Adsorbed layer on the checkerboard lattice, with a hard core, V₂, V₂′ and V₃

The infinite checkerboard lattice consists of the integer points (x, y) with x + y odd, with metric R² = x² + y². Only symmetries that also keep the grid of points with x and y both even count. Each site has an occupation n = 0 or 1, and H = Σ V nᵢnⱼ, counting each pair once, with couplings labelled by symmetry class. No two particles may form a pair of class 1. The particles model adatoms on the bridge sites of an fcc(100) face, ignoring any lower symmetry of the substrate.

class | R² | example | pairs per site
1 | 2 | (1,0) to (0,1) | 2
2 | 4 | (−1,0) to (1,0) | 1
2′ | 4 | (0,1) to (2,1) | 1
3 | 8 | (−1,0) to (1,2) | 2

Bound the least energy per site E₀ at each coverage θ from 0 to close packing, for (V₂, V₂′, V₃) = (−3, 2, 2), (6, −3, 2), (−6, 1, 1), (6, 3, −2), (6, −3, 1), (6, 5, 4), (3, 2, 1) and (3, 3, 2).

With spatial averages θ = ⟨n⟩ and P = ⟨nᵢnⱼ⟩, the energy per site is E = V₂P₂ + V₂′P₂′ + 2V₃P₃. An inequality that holds in every state of a small cluster can be averaged over all the cluster's symmetry images. That makes it a linear constraint on these moments in any configuration, periodic or not. Below, a, b, c, … are the values on a cluster's sites, in order, and brackets give the classes of their pairs. Coexisting domains of two structures attain the chord between their points (θ, E). Kanamori's method proves a chord to be E₀ by writing E minus the chord as a sum of nonnegative terms.

For (−3, 2, 2), E = −3P₂ + 2P₂′ + 4P₃. A search of periodic cells suggests these structures, with moments (θ, P₂, P₂′, P₃):
I: the empty lattice; (0, 0, 0, 0); E = 0
II: particles only where y ≡ 0 mod 4 (4-site cell); (1/4, 1/4, 0, 0); E = −3/4
III: particles only where y ≡ 0 mod 3 (6-site cell); (1/3, 1/6, 1/6, 0); E = −1/6
IV: particles only where x ≡ 0 mod 2 (2-site cell); (1/2, 1/2, 1/2, 1/2); E = 3/2

On the right triangle a (−1,0), b (1,0), c (1,2) [ab in class 2; bc in 2′; ac in 3], the integer N = a−b+c has ⟨N⟩ = θ and ⟨N²⟩ = 3θ − 2P₂ − 2P₂′ + 2P₃, so N(N−1) ≥ 0 gives L₁ = θ − P₂ − P₂′ + P₃ ≥ 0.
Chord I–II is exact, as E + 3θ = 3L₁ + 5P₂′ + P₃ ≥ 0.
On the square a (1,0), b (0,1), c (2,1), d (1,2) [ab, ac, bd, cd excluded; ad, bc in 2′], N = a+b+c+d has ⟨N⟩ = 4θ and ⟨N²⟩ = 4θ + 4P₂′, so (N−1)(N−2) ≥ 0 gives L₂ = 1 − 4θ + 2P₂′ ≥ 0.
Chord II–III is exact, as E − (7θ − 5/2) = 3L₁ + (5/2)L₂ + P₃ ≥ 0.
On the square a (0,−1), b (−1,0), c (1,0), d (0,1) [ab, ac, bd, cd excluded; ad, bc in 2], N = a+b+c+d has ⟨N⟩ = 4θ and ⟨N²⟩ = 4θ + 4P₂, so (N−1)(N−2) ≥ 0 gives L₃ = 1 − 4θ + 2P₂ ≥ 0.
Chord III–IV is exact, as E − (10θ − 7/2) = 4L₁ + 3L₂ + (1/2)L₃ ≥ 0.
On (−1,0), (1,2) [in class 3], L₄ = ⟨a(1−b)⟩ = θ − P₃ ≥ 0.
Also 1/2 − θ = (1/2)L₁ + (1/4)L₂ + (1/4)L₃ + (1/2)L₄, so IV is close-packed.

So at chemical potential μ the ground state has θ = 1/4 for −3 < μ < 7 and θ = 1/3 for 7 < μ < 10. A linear program at fixed θ also bounds E₀, starting from the range that the one-site moment leaves each term alone (Fréchet's inequalities). The table gives its bound at the θ of II, III and IV as larger clusters are admitted, and the worst gap there, relative to |E| = 3/2 of IV.

θ | 1/4 | 1/3 | 1/2 | gap
each term alone (Fréchet) | −3/4 | −1 | −3/2 | 200%
plus L on ≤ 3 sites | −3/4 | −1 | −3/2 | 200%
plus L on ≤ 4 sites | −3/4 | −1/6 | 3/2 | 0

For (6, −3, 2), E = 6P₂ − 3P₂′ + 4P₃. The candidates are:
I: θ = 0, E = 0
V: particles only where y ≡ 1 mod 4 (4-site cell); (1/4, 0, 1/4, 0); E = −3/4
III: θ = 1/3, E = 1/2
IV: θ = 1/2, E = 7/2

Chord I–V is exact, as E + 3θ = 3L₁ + 9P₂ + P₃ ≥ 0.
Chord V–III is exact, as E − (15θ − 9/2) = 3L₁ + (9/2)L₃ + P₃ ≥ 0.
Chord III–IV is exact, as E − (18θ − 11/2) = 4L₁ + (1/2)L₂ + 5L₃ ≥ 0.
So θ = 1/4 for −3 < μ < 15 and θ = 1/3 for 15 < μ < 18. At θ = 1/2 the linear program's bound, with Fréchet's inequalities always kept, drops from 7/2 to 3/2 without L₁, 3 without L₂ and −3/2 without L₃. No other single L matters there.

For (−6, 1, 1), E = −6P₂ + P₂′ + 2P₃. The candidates are:
I: θ = 0, E = 0
II: θ = 1/4, E = −3/2
IV: θ = 1/2, E = −3/2

On (−1,0), (1,0) [in class 2], L₅ = ⟨b(1−a)⟩ = θ − P₂ ≥ 0.
Chord I–II is exact, as E + 6θ = 6L₅ + P₂′ + 2P₃ ≥ 0.
Chord II–IV is exact, as E + 3/2 = 2L₁ + (3/2)L₂ + 4L₅ ≥ 0.
So θ = 1/4 for −6 < μ < 0.

For (6, 3, −2), E = 6P₂ + 3P₂′ − 4P₃. The candidates are:
I: θ = 0, E = 0
VI: particles only at (1,0), with periods (2,2), (2,−2) (4-site √2×√2 cell); (1/4, 0, 0, 1/4); E = −1
IV: θ = 1/2, E = 5/2

Chord I–VI is exact, as E + 4θ = 4L₄ + 6P₂ + 3P₂′ ≥ 0.
Chord VI–IV is exact, as E − (14θ − 9/2) = (3/2)L₂ + 3L₃ + 4L₄ ≥ 0.
So θ = 1/4 for −4 < μ < 14. At θ = 1/2 the linear program's bound drops from 5/2 to 1 without L₂ and −1/2 without L₃. No other single L matters there.

For (6, −3, 1), E = 6P₂ − 3P₂′ + 2P₃. The candidates are:
I: θ = 0, E = 0
V: θ = 1/4, E = −3/4
IV: θ = 1/2, E = 5/2

On the sites of L₁, (a+b−c)(a+b−c−1) ≥ 0 gives L₆ = θ + P₂ − P₂′ − P₃ ≥ 0.
Chord I–V is exact, as E + 3θ = (5/2)L₁ + (1/2)L₆ + 8P₂ ≥ 0.
Chord V–IV is exact, as E − (13θ − 4) = (5/2)L₁ + 4L₃ + (1/2)L₆ ≥ 0.
So θ = 1/4 for −3 < μ < 13. At θ = 1/2 the linear program's bound drops from 5/2 to 3/2 without L₁ and −3/2 without L₃. No other single L matters there.

For (6, 5, 4), E = 6P₂ + 5P₂′ + 8P₃. The candidates are:
I: θ = 0, E = 0
VII: particles only where 2x − y ≡ 0 mod 5 (10-site √5×√5 cell); (1/5, 0, 0, 0); E = 0
VIII: particles only at (3,0), (−2,1), (0,1), (3,2), with periods (4,4), (4,−4) (16-site 2√2×2√2 cell); (1/4, 0, 1/8, 0); E = 5/8
III: θ = 1/3, E = 11/6
IV: θ = 1/2, E = 19/2

Chord I–VII is exact, as E = 6P₂ + 5P₂′ + 8P₃ ≥ 0.
On the centred square a (0,−1), b (2,−1), c (1,0), d (0,1), e (2,1) [ac, bc, cd, ce excluded; ad, be in 2; ab, de in 2′; ae, bd in 3], N = a+b+c+d+e has ⟨N⟩ = 5θ and ⟨N²⟩ = 5θ + 4P₂ + 4P₂′ + 4P₃, so (N−1)(N−2) ≥ 0 gives L₇ = 1 − 5θ + 2P₂ + 2P₂′ + 2P₃ ≥ 0.
Chord VII–VIII is exact, as E − ((25/2)θ − 5/2) = (5/2)L₇ + P₂ + 3P₃ ≥ 0.
Chord VIII–III is exact, as E − ((29/2)θ − 3) = (1/2)L₃ + (5/2)L₇ + 3P₃ ≥ 0.
Chord III–IV is exact, as E − (46θ − 27/2) = 8L₁ + (13/2)L₂ + 7L₃ ≥ 0.
So θ = 1/5 for 0 < μ < 25/2, θ = 1/4 for 25/2 < μ < 29/2 and θ = 1/3 for 29/2 < μ < 46. At θ = 1/2 the linear program's bound drops from 19/2 to 11/2 without L₁, 37/8 without L₂ and 17/4 without L₃. No other single L matters there.

For (3, 2, 1), E = 3P₂ + 2P₂′ + 2P₃. The candidates are:
I: θ = 0, E = 0
VII: θ = 1/5, E = 0
IX: particles only where 3x + y ≡ 1 mod 8 (8-site cell); (1/4, 0, 0, 1/8); E = 1/4
III: θ = 1/3, E = 5/6
IV: θ = 1/2, E = 7/2

Chord I–VII is exact, as E = 3P₂ + 2P₂′ + 2P₃ ≥ 0.
Chord VII–IX is exact, as E − (5θ − 1) = L₇ + P₂ ≥ 0.
Chord IX–III is exact, as E − (7θ − 3/2) = (1/2)L₃ + L₇ ≥ 0.
Chord III–IV is exact, as E − (16θ − 9/2) = 2L₁ + 2L₂ + (5/2)L₃ ≥ 0.
So θ = 1/5 for 0 < μ < 5, θ = 1/4 for 5 < μ < 7 and θ = 1/3 for 7 < μ < 16. At θ = 1/2 the linear program's bound drops from 7/2 to 5/2 without L₁, 2 without L₂ and 13/8 without L₃. No other single L matters there.

For (3, 3, 2), E = 3P₂ + 3P₂′ + 4P₃. The candidates are:
I: θ = 0, E = 0
VII: θ = 1/5, E = 0
III: θ = 1/3, E = 1
IV: θ = 1/2, E = 5

Chord I–VII is exact, as E = 3P₂ + 3P₂′ + 4P₃ ≥ 0.
Chord VII–III is exact, as E − ((15/2)θ − 3/2) = (3/2)L₇ + P₃ ≥ 0.
Chord III–IV is exact, as E − (24θ − 7) = 4L₁ + (7/2)L₂ + (7/2)L₃ ≥ 0.
So θ = 1/5 for 0 < μ < 15/2 and θ = 1/3 for 15/2 < μ < 24. At θ = 1/2 the linear program's bound drops from 5 to 3 without L₁, 19/8 without L₂ and 19/8 without L₃. No other single L matters there.

The searches whose results were kept took 0.01 s, with candidate clusters and inequalities already listed.